Two-electron density-matrix bounds for thionitrous acid (HSNO), (14e, 11o)

The model geometry is planar Cs, with these bond lengths in Å: N–S 1.87; N–O 1.16; S–H 1.35. Angles: O–N–S 116°, H–S–N 90°. Dihedral: H–S–N–O 180°. H is the Coulomb Hamiltonian of 14 electrons in the 11 natural orbitals of a ¹A′ CASSCF/def2-SVP solution, with 9 inner orbitals (8 a′, 1 a″) kept full. This finite model is defined by its integrals in double precision, and its lower bounds say nothing about the continuum.

Orbitals (Cs labels; main atomic weights):
1 (a′): σ(N–S, N–O); N 2s 60%, N 2p 18%
2 (a″): S 3pπ
3 (a′): mixed; O 2p 39%, S 3p 25%, N 2p 20%
4 (a′): σ(N–O, S–H); O 2p 36%, S 3p 23%, H 1s 19%
5 (a′): σ(N–O); O 2p 41%, N 2p 33%
6 (a′): σ(N–S); S 3p 46%, N 2p 32%
7 (a″): π(N–O); O 2p 62%, N 2p 34%
8 (a″): π*(N–O); N 2p 56%, O 2p 36%
9 (a′): σ*(N–S); S 3p 40%, N 2p 40%
10 (a′): σ*(N–O); N 2p 32%, O 2p 27%, N 2s 14%
11 (a′): σ*(S–H); H 1s 44%, S 3p 35%

The determinant Φ with occupations |22222220000⟩ lies at −527.0715 hartree. E is H's lowest singlet eigenvalue, in millihartree (mEh) from there, and −E will be called the correlation energy. How closely does each positivity condition bound E, and what does it forbid?

Energy bounds are rounded outwards (lower ones down, upper ones up). The gaps and percentages that follow come from the printed numbers, and are rounded down where marked ≥.

⟨H⟩ is linear in the one- and two-electron density matrices (the moments), so its minimum under conditions that every state obeys is a lower bound, here certified in interval arithmetic. The minimizing moments are called the optimum. With annihilators a, occupations n = a†a and their total N, ⟨B†B⟩ ≥ 0 for any linear combination B of monomials aa (D), a†a† (Q) or a†a (G). For aaa (T1) or a†aa (T2), the three-electron terms cancel in ⟨B†B + BB†⟩ ≥ 0. The moments are spin-invariant, and obey the sum rules ⟨X(N − 14)⟩ = ⟨XS_z⟩ = 0 for X = 1 or a†a. So the 14 electrons form 28 singlet and 63 triplet pairs, and the 8 holes 10 and 18. The 2,041 distinct moments fill blocks of these sizes.
operators | A′ | A″
D, Q, spin 0 | 42 | 24
D, Q, spin 1 | 31 | 24
G, spin 0 | 73 | 48
G, spin 1 | 73 | 48
T1, spin 1/2 | 240 | 200
T1, spin 3/2 | 80 | 85
T2, spin 1/2 | 728 | 603
T2, spin 3/2 | 320 | 285

H couples Φ by V = 132 mEh to a function with occupations |22222020200⟩ that lies Δ = 702 above it, so those two alone reach about Δ/2 − √(V² + Δ²/4) = −24. Full CI (16,542 ¹A′ functions) gives a state Ψ with the leading weights |22222220000⟩ 0.889, |22222020200⟩ 0.022, |22222202000⟩ 0.022, |21222121100⟩ 0.011, |22221211010⟩ 0.0069, |22122211100⟩ 0.0052 and occupations 1.994, 1.984, 1.978, 1.977, 1.974, 1.933, 1.927, 0.094, 0.088, 0.027, 0.024. Ψ proves E ≤ −174.964 and is numerically exact, so a lower bound's gap to that is its own slack. Among cheaper upper bounds, CISD (237 functions) gives −157.2, CISDT (1,440 functions) gives −163.6 and CISDTQ (5,042 functions) gives −174.05.

In the ladder, Pauli caps each spin orbital at one electron. An eigenvalue is the least value of a condition's mean square over B with coefficients of norm 1, and the last column has those below −10⁻⁵ of the next two conditions, at each optimum.
conditions | E ≥ | gap | gap over −E | seconds | eigenvalues
D | −17908 | 17733.036 | 10135% | 5.5 | Q −6.0, G −42
D+Pauli | −12276 | 12101.036 | 6916% | 4.5 | Q −1.0, G −11
DQ | −1566 | 1391.036 | 795% | 4.8 | G −2.0, T1 −0.43
DG | −239.4 | 64.436 | 37% | 7.3 | Q −0.12, T1 −0.12
DQG | −195.8 | 20.836 | 12% | 7.9 | T1 −0.0066, T2 −0.015
DQG+T1 | −189.78 | 14.816 | 8.5% | 19 | T2 −0.0078
DQG+T2 | −176.140 | 1.176 | 0.67% | 253 | –
DQG+T1+T2 | −176.140 | 1.176 | 0.67% | 259 | –

D alone lets orbital 5 [σ(N–O)] hold 5.94 electrons, and Pauli closes 32% of the D gap.

The D+Pauli optimum violates Q, for example on orbital 2 [S 3pπ]. For B = a†₂↑a†₂↓, B†B = (1−n₂↑)(1−n₂↓) = 1 − n₂↑ − n₂↓ + n₂↑n₂↓ has the mean 0.001 in Ψ, but −0.893 in that optimum. In all, Q closes 89% of the D+Pauli gap. Imposing this inequality alone gives E ≥ −12217, or 0.6% of the gain from Q.

The DQ optimum violates G, for example on orbitals 6 [σ(N–S)], 9 [σ*(N–S)] and 11 [σ*(S–H)]. Take B₁ = a†₉↑a₁₁↓ and B₂ = a†₆↑a₁₁↓.
rounded mean of | Ψ | DQ
B₁†B₁ = (1−n₉↑)n₁₁↓ = n₁₁↓ − n₉↑n₁₁↓ | 0.011 | 0.123
B₂†B₂ = (1−n₆↑)n₁₁↓ = n₁₁↓ − n₆↑n₁₁↓ | 0.001 | 0.068
B₁†B₂ = −n₁₁↓a†₆↑a₉↑ | 0.000 | −0.266
In the last column the cross term's size exceeds the Cauchy–Schwarz limit √(0.123×0.068) = 0.091. For B = B₁ + B₂, ⟨B†B⟩ = 0.123 + 0.068 − 2×0.266 = −0.341, against 0.012 in Ψ. In all, G closes 99% of the DQ gap. Imposing this 2×2 block alone gains next to nothing. All of G on these 3 orbitals gives E ≥ −1559, or 0.5% of the gain from G.

The DG optimum violates Q, for example on orbitals 7 [π(N–O)] and 8 [π*(N–O)]. For B = a†₇↑a†₈↑, B†B = (1−n₇↑)(1−n₈↑) = 1 − n₇↑ − n₈↑ + n₇↑n₈↑ has the mean 0.001 in Ψ, but −0.021 in that optimum. In all, Q closes 68% of the DG gap. Imposing this inequality alone gives E ≥ −235.8, or 8.3% of the gain from Q. All of Q on these 2 orbitals gives E ≥ −234.6, or 11% of that gain.

The DQG optimum violates T1, for example on orbitals 7 [π(N–O)], 8 [π*(N–O)], 10 [σ*(N–O)] and 11 [σ*(S–H)]. Take B₁ = a₁₁↑a₈↑a₇↑ and B₂ = a₁₀↑a₈↑a₇↑ (braces are anticommutators).
rounded mean of | Ψ | DQG
{B₁†, B₁} = n₇↑n₈↑n₁₁↑ + (1−n₇↑)(1−n₈↑)(1−n₁₁↑) = 1 − n₇↑ − n₈↑ − n₁₁↑ + n₇↑n₈↑ + n₇↑n₁₁↑ + n₈↑n₁₁↑ | 0.0010 | 0.0055
{B₂†, B₂} = n₇↑n₈↑n₁₀↑ + (1−n₇↑)(1−n₈↑)(1−n₁₀↑) | 0.0006 | −0.0001
{B₁†, B₂} = [n₇↑n₈↑ − (1−n₇↑)(1−n₈↑)]a†₁₁↑a₁₀↑ = −(1 − n₇↑ − n₈↑)a†₁₁↑a₁₀↑ | −0.0001 | −0.0020
The last column's −0.0001 for B₂ is already impossible, and the cross term makes it worse. For B = B₁ + 2B₂, ⟨B†B + BB†⟩ = 0.0055 − 4×0.0001 − 4×0.0020 = −0.0029, against 0.0030 in Ψ. In all, T1 closes 29% of the DQG gap. Imposing this 2×2 block alone gains next to nothing. All of T1 on these 4 orbitals gains next to nothing.

The DQG optimum violates T2, for example on orbitals 8 [π*(N–O)], 10 [σ*(N–O)] and 11 [σ*(S–H)]. Take B₁ = a†₁₀↓a₁₁↑a₈↑ and B₂ = a†₁₁↓a₁₁↑a₈↑.
rounded mean of | Ψ | DQG
{B₁†, B₁} = n₈↑(1−n₁₀↓)n₁₁↑ + (1−n₈↑)n₁₀↓(1−n₁₁↑) = n₁₀↓ − n₈↑n₁₀↓ + n₈↑n₁₁↑ − n₁₀↓n₁₁↑ | 0.0084 | 0.0088
{B₂†, B₂} = n₈↑n₁₁↑(1−n₁₁↓) + (1−n₈↑)(1−n₁₁↑)n₁₁↓ | 0.0030 | 0.0008
{B₁†, B₂} = −[n₈↑n₁₁↑ − (1−n₈↑)(1−n₁₁↑)]a†₁₁↓a₁₀↓ = (1 − n₈↑ − n₁₁↑)a†₁₁↓a₁₀↓ | 0.0019 | 0.0053
In the last column the cross term's size exceeds the Cauchy–Schwarz limit √(0.0088×0.0008) = 0.0027. For B = B₁ − 2B₂, ⟨B†B + BB†⟩ = 0.0088 + 4×0.0008 − 4×0.0053 = −0.0092, against 0.0128 in Ψ. In all, T2 closes 94% of the DQG gap. Imposing this 2×2 block alone gains next to nothing. All of T2 on these 3 orbitals gains next to nothing.

The DQG+T1 optimum violates T2, for example on orbitals 2 [S 3pπ] and 8 [π*(N–O)]. For B = a†₂↓a₈↑a₂↑, {B†, B} = n₂↑(1−n₂↓)n₈↑ + (1−n₂↑)n₂↓(1−n₈↑) = n₂↓ − n₂↑n₂↓ + n₂↑n₈↑ − n₂↓n₈↑ has the mean 0.0005 in Ψ, but −0.0003 in that optimum. In all, T2 closes 92% of the DQG+T1 gap. Imposing this inequality alone gains next to nothing. All of T2 on these 2 orbitals gains next to nothing.

The optima's moments, here and above, are uncertified. In this selection, n with no arrow counts both spins, and S is an orbital's spin.
rounded mean of | Ψ | DQG+T1+T2 | DQG+T1 | DQG | DQ
n₁ | 1.994 | 1.993 | 1.989 | 1.988 | 1.912
n₂ | 1.984 | 1.982 | 1.976 | 1.974 | 1.272
n₃ | 1.978 | 1.977 | 1.973 | 1.972 | 1.538
n₄ | 1.977 | 1.976 | 1.974 | 1.972 | 1.512
n₅ | 1.974 | 1.974 | 1.971 | 1.970 | 1.448
n₆ | 1.933 | 1.932 | 1.919 | 1.917 | 1.446
n₇ | 1.927 | 1.926 | 1.920 | 1.918 | 1.657
n₈ | 0.094 | 0.097 | 0.120 | 0.130 | 0.981
n₉ | 0.088 | 0.090 | 0.097 | 0.095 | 0.824
n₁₀ | 0.027 | 0.028 | 0.032 | 0.032 | 0.614
n₁₁ | 0.024 | 0.025 | 0.030 | 0.032 | 0.796
a†₈↑a†₈↓a₇↓a₇↑ | −0.149 | −0.149 | −0.159 | −0.160 | −0.018
a†₉↑a†₉↓a₆↓a₆↑ | −0.148 | −0.149 | −0.155 | −0.159 | −0.179
a†₁₀↑a†₁₀↓a₅↓a₅↑ | −0.050 | −0.051 | −0.057 | −0.057 | −0.079
S₇·S₈ | −0.015 | −0.014 | −0.014 | −0.014 | −0.001
S₆·S₉ | −0.010 | −0.009 | −0.012 | −0.014 | 0.126

So −176.140 ≤ E ≤ −174.964. CISD provably holds at least 157.2/195.8 ≥ 80.2% of the correlation energy by DQG, and 157.2/176.140 ≥ 89.2% by DQG+T1+T2.